Two-electron density-matrix bounds for oxaziridine (CH₃NO) with N–O at 1.7 Å, (6e, 6o)

The model geometry is C1, with these bond lengths in Å: C–N 1.41; C–O 1.38; N–O 1.42; C–H1 1.09; C–H2 1.09; N–H3 1.02. Angles: H1–C–N 120°, H2–C–N 116°, H3–N–C 113°. Dihedrals: O–C–N–H3 98°, H1–C–N–O −106°, H2–C–N–O 107°. From there N–O is set to 1.7 Å, with the other exactly given coordinates fixed. H is the Coulomb Hamiltonian of 6 electrons in the 6 natural orbitals of a singlet CASSCF/def2-SVP solution, with 9 inner orbitals kept full. This finite model is defined by its integrals in double precision, and its lower bounds say nothing about the continuum.

Orbitals (main atomic weights):
1: σ(C–H1); H1 1s 39%, C 2p 35%
2: σ(C–N); N 2p 48%, C 2p 40%
3: σ(N–O); O 2p 53%, N 2p 44%
4: σ*(N–O); N 2p 52%, O 2p 43%
5: σ*(C–N); C 2p 31%, N 2p 27%, C 2s 21%
6: σ*(C–H1); H1 1s 44%, C 2p 37%

The determinant Φ with occupations |222000⟩ lies at −168.6436 hartree. E is H's lowest singlet eigenvalue, in millihartree (mEh) from there, and −E will be called the correlation energy. How closely does each positivity condition bound E, and what does it forbid?

Energy bounds are rounded outwards (lower ones down, upper ones up). The gaps and percentages that follow come from the printed numbers, and are rounded down where marked ≥.

⟨H⟩ is linear in the one- and two-electron density matrices (the moments), so its minimum under conditions that every state obeys is a lower bound, here certified in interval arithmetic. The minimizing moments are called the optimum. With annihilators a, occupations n = a†a and their total N, ⟨B†B⟩ ≥ 0 for any linear combination B of monomials aa (D), a†a† (Q) or a†a (G). For aaa (T1) or a†aa (T2), the three-electron terms cancel in ⟨B†B + BB†⟩ ≥ 0. The moments are spin-invariant, and obey the sum rules ⟨X(N − 6)⟩ = ⟨XS_z⟩ = 0 for X = 1 or a†a. So the 6 electrons form 6 singlet and 9 triplet pairs, as do the 6 holes. The 372 distinct moments fill blocks of these sizes.
operators | size
D, Q, spin 0 | 21
D, Q, spin 1 | 15
G, spin 0 | 36
G, spin 1 | 36
T1, spin 1/2 | 70
T1, spin 3/2 | 20
T2, spin 1/2 | 216
T2, spin 3/2 | 90

H couples Φ by V = 216 mEh to a function with occupations |220200⟩ that lies Δ = 693 above it, so those two alone reach about Δ/2 − √(V² + Δ²/4) = −62. Full CI (175 singlet functions) gives a state Ψ with the leading weights |222000⟩ 0.909, |220200⟩ 0.068, |202020⟩ 0.0044, |211110⟩ 0.0038, |022002⟩ 0.0033, |022011⟩ 0.0019 and occupations 1.982, 1.977, 1.856, 0.144, 0.023, 0.017. Ψ proves E ≤ −105.6396 and is numerically exact, so a lower bound's gap to that is its own slack. Among cheaper upper bounds, CISD (55 functions) gives −101.0, CISDT (120 functions) gives −101.4 and CISDTQ (165 functions) gives −105.601.

In the ladder, Pauli caps each spin orbital at one electron. An eigenvalue is the least value of a condition's mean square over B with coefficients of norm 1, and the last column has those below −10⁻⁵ of the next two conditions, at each optimum.
conditions | E ≥ | gap | gap over −E | seconds | eigenvalues
D | −1987 | 1881.3604 | 1781% | 0.04 | Q −2.0, G −6.0
D+Pauli | −1433 | 1327.3604 | 1256% | 0.04 | Q −1.0, G −2.8
DQ | −250.9 | 145.2604 | 138% | 0.06 | G −0.42, T1 −0.16
DG | −112.05 | 6.4104 | 6.1% | 0.1 | Q −0.031, T1 −0.029
DQG | −109.91 | 4.2704 | 4.0% | 0.1 | T1 −0.0045, T2 −0.0069
DQG+T1 | −106.574 | 0.9344 | 0.88% | 0.2 | T2 −0.0021
DQG+T2 | −105.7595 | 0.1199 | 0.11% | 1.1 | –
DQG+T1+T2 | −105.7578 | 0.1182 | 0.11% | 1.3 | –

D alone lets orbital 1 [σ(C–H1)] hold 2.90 electrons, and Pauli closes 29% of the D gap.

The D+Pauli optimum violates Q, for example on orbital 1 [σ(C–H1)]. For B = a†₁↑a†₁↓, B†B = (1−n₁↑)(1−n₁↓) = 1 − n₁↑ − n₁↓ + n₁↑n₁↓ has the mean 0.007 in Ψ, but −0.722 in that optimum. In all, Q closes 89% of the D+Pauli gap. Imposing this inequality alone gives E ≥ −1296, or 12% of the gain from Q.

The DQ optimum violates G, for example on orbitals 2 [σ(C–N)], 3 [σ(N–O)], 4 [σ*(N–O)] and 5 [σ*(C–N)]. Take B₁ = a†₄↑a₃↑, B₂ = a†₃↓a₄↓ and B₃ = a†₂↑a₅↑.
rounded mean of | Ψ | DQ
B₁†B₁ = n₃↑(1−n₄↑) = n₃↑ − n₃↑n₄↑ | 0.927 | 0.929
B₂†B₂ = (1−n₃↓)n₄↓ = n₄↓ − n₃↓n₄↓ | 0.072 | 0.071
B₃†B₃ = (1−n₂↑)n₅↑ = n₅↑ − n₂↑n₅↑ | 0.008 | 0.054
B₁†B₂ = a†₃↑a₄↑a†₃↓a₄↓ = a†₃↑a†₃↓a₄↓a₄↑ | −0.254 | −0.290
B₁†B₃ = a†₃↑a₄↑a†₂↑a₅↑ = −a†₂↑a†₃↑a₅↑a₄↑ | 0.020 | 0.215
B₂†B₃ = a†₄↓a₃↓a†₂↑a₅↑ = −a†₂↑a†₄↓a₅↑a₃↓ | −0.007 | 0.001
For B = B₁ + 2B₂ − 2B₃, the last column gives ⟨B†B⟩ = 0.929 + 4×0.071 + 4×0.054 − 4×0.290 − 4×0.215 − 8×0.001 = −0.599, against 0.207 in Ψ. In all, G closes 97% of the DQ gap. Imposing this 3×3 block alone gives E ≥ −235.1, or 11% of the gain from G. All of G on these 4 orbitals gives E ≥ −199.8, or 36% of that gain.

The DG optimum violates Q, for example on orbitals 2 [σ(C–N)], 3 [σ(N–O)] and 4 [σ*(N–O)]. Take B₁ = a†₄↑a†₄↓, B₂ = a†₃↑a†₃↓ and B₃ = a†₂↑a†₂↓.
rounded mean of | Ψ | DG
B₁†B₁ = (1−n₄↑)(1−n₄↓) = 1 − n₄↑ − n₄↓ + n₄↑n₄↓ | 0.926 | 0.923
B₂†B₂ = (1−n₃↑)(1−n₃↓) = 1 − n₃↑ − n₃↓ + n₃↑n₃↓ | 0.070 | 0.072
B₃†B₃ = (1−n₂↑)(1−n₂↓) = 1 − n₂↑ − n₂↓ + n₂↑n₂↓ | 0.007 | 0.008
B₁†B₂ = a₄↓a₄↑a†₃↑a†₃↓ = a†₃↑a†₃↓a₄↓a₄↑ | −0.254 | −0.258
B₁†B₃ = a₄↓a₄↑a†₂↑a†₂↓ = a†₂↑a†₂↓a₄↓a₄↑ | −0.009 | −0.049
B₂†B₃ = a₃↓a₃↑a†₂↑a†₂↓ = a†₂↑a†₂↓a₃↓a₃↑ | 0.003 | −0.004
For B = B₁ + 3B₂ + 3B₃, the last column gives ⟨B†B⟩ = 0.923 + 9×0.072 + 9×0.008 − 6×0.258 − 6×0.049 − 18×0.004 = −0.271, against 0.095 in Ψ. In all, Q closes 33% of the DG gap. Imposing this 3×3 block alone gives E ≥ −111.53, or 24% of the gain from Q. All of Q on these 3 orbitals gives E ≥ −111.49, or 26% of that gain.

The DQG optimum violates T1, for example on orbitals 2 [σ(C–N)], 3 [σ(N–O)] and 4 [σ*(N–O)]. Take B₁ = a₄↑a₃↑a₂↓ and B₂ = a₄↓a₃↑a₂↑ (braces are anticommutators).
rounded mean of | Ψ | DQG
{B₁†, B₁} = n₂↓n₃↑n₄↑ + (1−n₂↓)(1−n₃↑)(1−n₄↑) = 1 − n₂↓ − n₃↑ − n₄↑ + n₂↓n₃↑ + n₂↓n₄↑ + n₃↑n₄↑ | 0.0007 | 0.0000
{B₂†, B₂} = n₂↑n₃↑n₄↓ + (1−n₂↑)(1−n₃↑)(1−n₄↓) | 0.0011 | −0.0004
{B₁†, B₂} = [n₃↑ + (1−n₃↑)]a†₂↓a†₄↑a₄↓a₂↑ = a†₂↓a†₄↑a₄↓a₂↑ | 0.0006 | 0.0019
The last column's −0.0004 for B₂ is already impossible, and the cross term makes it worse. For B = B₁ − B₂, ⟨B†B + BB†⟩ = 0.0000 − 0.0004 − 2×0.0019 = −0.0042, against 0.0006 in Ψ. In all, T1 closes 78% of the DQG gap. Imposing this 2×2 block alone gives E ≥ −109.81, or 3.0% of the gain from T1. All of T1 on these 3 orbitals gives E ≥ −109.70, or 6.3% of that gain.

The DQG optimum violates T2, for example on orbitals 3 [σ(N–O)], 4 [σ*(N–O)] and 5 [σ*(C–N)]. Take B₁ = a†₅↓a₄↑a₃↓ and B₂ = a†₅↑a₄↑a₃↑.
rounded mean of | Ψ | DQG
{B₁†, B₁} = n₃↓n₄↑(1−n₅↓) + (1−n₃↓)(1−n₄↑)n₅↓ = n₅↓ + n₃↓n₄↑ − n₃↓n₅↓ − n₄↑n₅↓ | 0.0014 | −0.0002
{B₂†, B₂} = n₃↑n₄↑(1−n₅↑) + (1−n₃↑)(1−n₄↑)n₅↑ | 0.0009 | −0.0005
{B₁†, B₂} = −[n₄↑ + (1−n₄↑)]a†₃↓a†₅↑a₅↓a₃↑ = −a†₃↓a†₅↑a₅↓a₃↑ | −0.0006 | −0.0015
The last column's −0.0005 for B₂ is already impossible, and the cross term makes it worse. For B = B₁ + B₂, ⟨B†B + BB†⟩ = −0.0002 − 0.0005 − 2×0.0015 = −0.0037, against 0.0011 in Ψ. In all, T2 closes 97% of the DQG gap. Imposing this 2×2 block alone gives E ≥ −109.81, or 2.4% of the gain from T2. All of T2 on these 3 orbitals gives E ≥ −109.70, or 5.1% of that gain.

T2 closes 87% of the DQG+T1 gap. Its eigenvalue −0.0021 at that optimum belongs to B = 0.46 a†₃↓a₄↓a₃↑ − 0.45 n₄↑a₃↑ − 0.32 n₄↓a₃↑ − 0.28 n₄↓a₄↑ + 0.26 a†₃↓a₄↓a₄↑ + …

The optima's moments, here and above, are uncertified. In this selection, n with no arrow counts both spins.
rounded mean of | Ψ | DQG+T1+T2 | DQG+T1 | DQG | DQ
n₁ | 1.982 | 1.982 | 1.982 | 1.980 | 1.938
n₂ | 1.977 | 1.977 | 1.976 | 1.975 | 1.880
n₃ | 1.856 | 1.856 | 1.856 | 1.853 | 1.858
n₄ | 0.144 | 0.144 | 0.145 | 0.148 | 0.142
n₅ | 0.023 | 0.024 | 0.024 | 0.025 | 0.115
n₆ | 0.017 | 0.018 | 0.018 | 0.020 | 0.067
a†₄↑a†₄↓a₃↓a₃↑ | −0.254 | −0.254 | −0.254 | −0.256 | −0.290
a†₅↑a†₅↓a₂↓a₂↑ | −0.069 | −0.070 | −0.070 | −0.071 | −0.160
a†₆↑a†₆↓a₁↓a₁↑ | −0.060 | −0.060 | −0.058 | −0.061 | −0.095

So −105.7578 ≤ E ≤ −105.6396. CISD provably holds at least 101.0/109.91 ≥ 91.8% of the correlation energy by DQG, and 101.0/105.7578 ≥ 95.5% by DQG+T1+T2.